Ground-state bootstrap of two coupled Kerr oscillators with one- and three-photon driving

Bosonic modes a and b have, with no cut-off on the number of quanta,
  H = a†²a² − a†a + (a† + a) + 2b†²b² − 3b†b − 0.25(b†³ + b³) + 0.5(a†b + b†a).
Bound its lowest eigenvalue E₀ on both sides.

Bounds, including derived ones, are rounded outwards (lower ones down, upper ones up). Widths, growth factors and percentages come from the printed numbers.

Means are taken in a ground state, averaged over complex conjugation, so they are real. The equations of motion are
  [a, H] = 2a†a² − a + 0.5b + 1
  [b, H] = 4b†b² − 0.75b†² + 0.5a − 3b
Stationarity, ⟨[O, H]⟩ = 0, gives
  O = a: 2⟨a†a²⟩ − ⟨a⟩ + 0.5⟨b⟩ + 1 = 0
  O = b: 4⟨b†b²⟩ − 0.75⟨b²⟩ + 0.5⟨a⟩ − 3⟨b⟩ = 0
  O = a²: 4⟨a†a³⟩ + ⟨ab⟩ + 2⟨a⟩ = 0
  O = a†b: −2⟨a†b†a²⟩ + 4⟨b†²ab⟩ − 0.75⟨ab²⟩ + 0.5⟨a†a⟩ − 2⟨b†a⟩ − 0.5⟨b†b⟩ − ⟨b⟩ = 0
  O = ab: 2⟨a†a²b⟩ + 4⟨b†ab²⟩ − 0.75⟨b†²a⟩ + 0.5⟨a²⟩ − 4⟨ab⟩ + 0.5⟨b²⟩ + ⟨b⟩ = 0
No operator lowers the ground energy, so ⟨O†[H, O]⟩ ≥ 0:
  O = a: −2⟨a†²a²⟩ + ⟨a†a⟩ − 0.5⟨b†a⟩ − ⟨a⟩ ≥ 0
  O = a†: 2⟨a†²a²⟩ + 3⟨a†a⟩ + 0.5⟨b†a⟩ + ⟨a⟩ − 1 ≥ 0
  O = b: −4⟨b†²b²⟩ + 0.75⟨b³⟩ − 0.5⟨b†a⟩ + 3⟨b†b⟩ ≥ 0
  O = b†: 4⟨b†²b²⟩ − 0.75⟨b³⟩ + 0.5⟨b†a⟩ + 5⟨b†b⟩ − 3 ≥ 0
  O = a†a: −0.5⟨b†a⟩ − ⟨a⟩ ≥ 0
  O = a†b: 2⟨a†²b†a²b⟩ − 4⟨a†b†²ab²⟩ + 0.75⟨a†ab³⟩ − 0.5⟨a†b†a²⟩ + 6⟨a†b†ab⟩ + 0.5⟨b†²ab⟩ − 4⟨b†²b²⟩ + ⟨b†ab⟩ + 0.75⟨b³⟩ − 0.5⟨b†a⟩ + 2⟨b†b⟩ ≥ 0

For a short certificate, H equals −7.1 + v†Gv, where the positive pivots of G's Gaussian elimination show that it is a sum of squares:
  v = (b², b†b, a†a, b, a, b†, a†, 1), G = [0.435, 0, 0, −0.0772, 0, −0.25, 0, −0.0166; 0, 1.565, 0, 0.2969, 0.1225, −0.2197, −0.1225, −2.533; 0, 0, 1, −0.1541, −0.3906, 0.1541, 0.3906, −1.454; −0.0772, 0.2969, −0.1541, 0.2914, 0.4014, 0.0166, 0.01438, 0.0234; 0, 0.1225, −0.3906, 0.4014, 0.6905, −0.01438, 0, 0.8329; −0.25, −0.2197, 0.1541, 0.0166, −0.01438, 0.2096, 0.0986, 0.1963; 0, −0.1225, 0.3906, 0.01438, 0, 0.0986, 0.2175, −0.2235; −0.0166, −2.533, −1.454, 0.0234, 0.8329, 0.1963, −0.2235, 6.6729], pivots ≈ 0.44, 1.6, 1.0, 0.20, 0.017, 0.0038, 0.0046, 0.048
So E₀ ≥ −7.1. With squares only, the optimum has ⟨(b†b − 1)(b†b − 2)⟩ = −0.13, which no whole number of quanta allows. Imposing the sign of such products, near the mean numbers that diagonalization gives for the Kerr modes and their total, closes 16% of its distance from the best upper bound found below.

By themselves, squares O†O with O above degree 2 add nothing, since their leading terms can't cancel. They count in the rows that impose both ⟨O†O⟩ ≥ 0 and ⟨O†[H, O]⟩ ≥ 0, which do not use the products. The table has the least and greatest ⟨H⟩ that the constraints allow, for all O up to a degree, from exactly checked semidefinite duals. The width between them is relative to 1.61, the best upper bound's gain over the best coherent state, whose energy is about −4.558.

constraints | free moments | lower | upper | width | seconds
squares only | 37 | −6.565 | none | — | 0.03
squares and such products | 37 | −6.502 | none | — | 0.06
both, degree 2 | 55 | −6.565 | −2.14 | 2.7 | 0.1
both, degree 3 | 129 | −6.228 | −5.06 | 0.73 | 2
both, degree 4 | 241 | −6.16510186 | −6.165089 | 8.0×10⁻⁶ | 26

A trial state with 30 oscillator states a mode gives E₀ ≤ −6.16510184. With constraints left out at degree 3, each bound's distance from the opposite end of the best interval, [−6.16510186, −6.16510184], grows by the factor in brackets:

restriction | lower | upper
O above degree 2 only annihilates | −6.32 (×2.5) | −2.94 (×2.9)
O above degree 2 has at most one creation operator | −6.31 (×2.3) | −3.14 (×2.7)
no O above degree 2 mixes modes | −6.252 (×1.4) | −4.36 (×1.6)
⟨O†[H, O]⟩ ≥ 0 only to degree 2, stationarity kept | −6.239 (×1.2) | −3.26 (×2.6)
⟨O†O⟩ only to degree 2 | −6.55 (×6.1) | −3.96 (×2.0)

With ⟨H⟩ at most the trial state's energy, the constraints bound other means, beside uncertified values.

mean of | certified at degree 3 | an optimum with squares only
a†a | [1.410, 1.453] | 1.41
b†b | [1.25, 1.44] | 1.52
a†²a² | [1.12, 1.23] | 1.08
a† + a | [−2.18, −2.07] | −2.07
a†² + a² | [1.43, 1.60] | 1.36
a†b + b†a | [−2.11, −1.65] | −1.55
a†b† + ab | [−1.53, −0.98] | −0.67
a†b†ab | [1.71, 1.97] | 2.06

The best coherent state, rounded to a = −1.1 and b = 1, gives E₀ ≤ −4.545. On the Fock states |1, 1⟩, |1, 2⟩, |2, 1⟩, |2, 2⟩, |3, 1⟩,
  H = [−4, 0, √2, 0, 0; 0, −3, 1, √2, 0; √2, 1, −3, 0, √3; 0, √2, 0, −2, 0.5√6; 0, 0, √3, 0.5√6, 0],
and the vector (−0.91, −0.6, 1, 0.37, −0.39) gives E₀ ≤ −5.55. The ratio ⟨a†²a²⟩/⟨a†a⟩² is in [0.530, 0.619], so the number distribution is narrower than Poisson's.